Lowest level of a polyomino of 14 squares with free and attractive walls

· A · · ·
B C D E ·
F G H I J
K L M N ·

In the union of these 14 unit squares, a particle has the energy ∫|∇ψ|² + ∮αψ², so that ∂ψ/∂n + αψ = 0 on the boundary. Here α = −1 along the top of B, the left of A and the top of A; and α = 0 (free, or Neumann) on every other wall. Bound the lowest eigenvalue λ, in the continuum. Which shared edges matter most to the lower bound?

Bounds are rounded outwards (lower ones down, upper ones up). Gaps and losses come from the printed bounds.

A constant ψ gives λ ≤ (−1×3)/14 = −3/14. Along a straight run of squares, the energy per unit probability is at least the lowest level of an interval with the same length and end coefficients.

direction | runs | length | α at the ends | level ≥
along x | A | 1 | −1, 0 | −1.440
along x | BCDE, KLMN | 4 | 0, 0 | 0
along x | FGHIJ | 5 | 0, 0 | 0
along y | ACGL | 4 | −1, 0 | −1.002
along y | BFK | 3 | −1, 0 | −1.010
along y | DHM, EIN | 3 | 0, 0 | 0
along y | J | 1 | 0, 0 | 0

No square's two runs are cheaper than A's, so slicing gives λ ≥ −2.442.

From above, try a piecewise bilinear ψ with these corner values:

 · 20 11  ·  ·  ·
 2  5  3  0  0  ·
 1  1  1  0  0  0
 0  0  0  0  0  0
 0  0  0  0  0  ·

Summed over A to N, ∫|∇ψ|² = (1024 + 60 + 64 + 34 + 0 + 6 + 6 + 4 + 0 + 0 + 0 + 0 + 0 + 0)/6 = 599/3 and ∫ψ² = (3922 + 210 + 256 + 52 + 0 + 12 + 12 + 4 + 0 + 0 + 0 + 0 + 0 + 0)/36 = 1117/9. The integral of ψ² is 435 where α = −1. So λ ≤ −2118/1117 ≤ −1.896.

Hersch's method gives each shared edge its own number p, and adds p∫ψ² over that edge to the energy on one side and −p∫ψ² on the other, which changes nothing in total. Each square then separates into intervals with these Robin coefficients at their ends (α at walls), and λ is at least the lowest square's level. The table gives each interval's two coefficients and its ground state, with rounded constants and coordinates measured within the square, and adds up the exact levels, each rounded down.

square | x ends: ground state | y ends: ground state | level ≥
A | (−1, 0): cosh(1.20(1−x)) | (2.06, −1): sinh(0.865y + 0.45) | −1.440 − 0.749 = −2.189
B | (0, −0.94): cosh(1.15x) | (1.5, −1): sinh(0.929y + 0.72) | −1.322 − 0.864 = −2.186
C | (0.94, 1.78): cos(1.46x − 0.57) | (1.5, −2.06): cosh(2.07y + 0.92) | 2.124 − 4.287 = −2.163
D | (−1.78, 1.52): cosh(1.79(1−x) + 1.3) | (1.66, 0): cos(1.02(1−y)) | −3.198 + 1.040 = −2.158
E | (−1.52, 0): cosh(1.64(1−x)) | (0.62, 0): cos(0.715(1−y)) | −2.687 + 0.510 = −2.177
F | (0, 0.1): cos(0.311x) | (1.37, −1.5): cosh(1.51y + 1.5) | 0.096 − 2.272 = −2.176
G | (−0.1, 0.22): cos(0.307x + 0.31) | (1.41, −1.5): cosh(1.50y + 1.7) | 0.094 − 2.265 = −2.171
H | (−0.22, 1.4): sin(0.786(1−x) + 0.51) | (1.32, −1.66): cosh(1.67y + 1.1) | 0.618 − 2.802 = −2.184
I | (−1.4, 1.33): cosh(1.40(1−x) + 1.8) | (1.04, −0.62): sinh(0.444y + 0.46) | −1.973 − 0.198 = −2.171
J | (−1.33, 0): cosh(1.48(1−x)) | (0, 0): 1 | −2.180
K | (0, 0.11): cos(0.326x) | (0, −1.37): cosh(1.51y) | 0.106 − 2.282 = −2.176
L | (−0.11, 0.37): cos(0.449x + 0.24) | (0, −1.41): cosh(1.54y) | 0.201 − 2.386 = −2.185
M | (−0.37, 0.54): sinh(0.168(1−x) + 0.32) | (0, −1.32): cosh(1.47y) | −0.029 − 2.155 = −2.184
N | (−0.54, 0): cosh(0.808(1−x)) | (0, −1.04): cosh(1.23y) | −0.653 − 1.521 = −2.174

Hence λ ≥ −2.189, set by A. Subdividing tightens this. Each row below uses the optimal p on its grid for the lower bound, and Rayleigh–Ritz with piecewise biquadratic functions for the upper one. Graded parts grow as 1:3:5:… from both ends.

parts per side | numbers p | functions | lower | upper | gap/(−upper) | time
1 | 19 | 75 | −2.187 | −2.140 | 2.2% | 9 ms
2 equal | 94 | 261 | −2.180 | −2.152 | 1.3% | 20 ms
4 graded | 412 | 969 | −2.1646 | −2.1575 | 0.33% | 50 ms
8 graded | 1720 | 3729 | −2.1604 | −2.1584 | 0.093% | 0.2 s
16 graded | 7024 | 14625 | −2.15913 | −2.15864 | 0.023% | 0.9 s

The undivided squares give −2.187 with optimal p. Here one edge at a time is held at p = 0, a plain Neumann cut, and the others are re-optimized.

edge | size of its best p | λ ≥ | loss
A–C | 2.07 | −2.879 | 0.692
C–D | 1.79 | −2.252 | 0.065
B–C | 0.94 | −2.232 | 0.045
B–F | 1.50 | −2.198 | 0.011
C–G | 1.51 | −2.194 | 0.007
D–H | 1.66 | −2.192 | 0.005
D–E | 1.52 | −2.188 | 0.001
F–K | 1.37 | −2.187 | <0.001
H–I | 1.40 | −2.187 | <0.001
G–L | 1.41 | −2.187 | <0.001
H–M | 1.32 | −2.187 | <0.001
E–I | 0.63 | −2.187 | <0.001
G–H | 0.23 | −2.187 | <0.001
I–N | 1.05 | −2.187 | <0.001

No other edge costs more than the last row.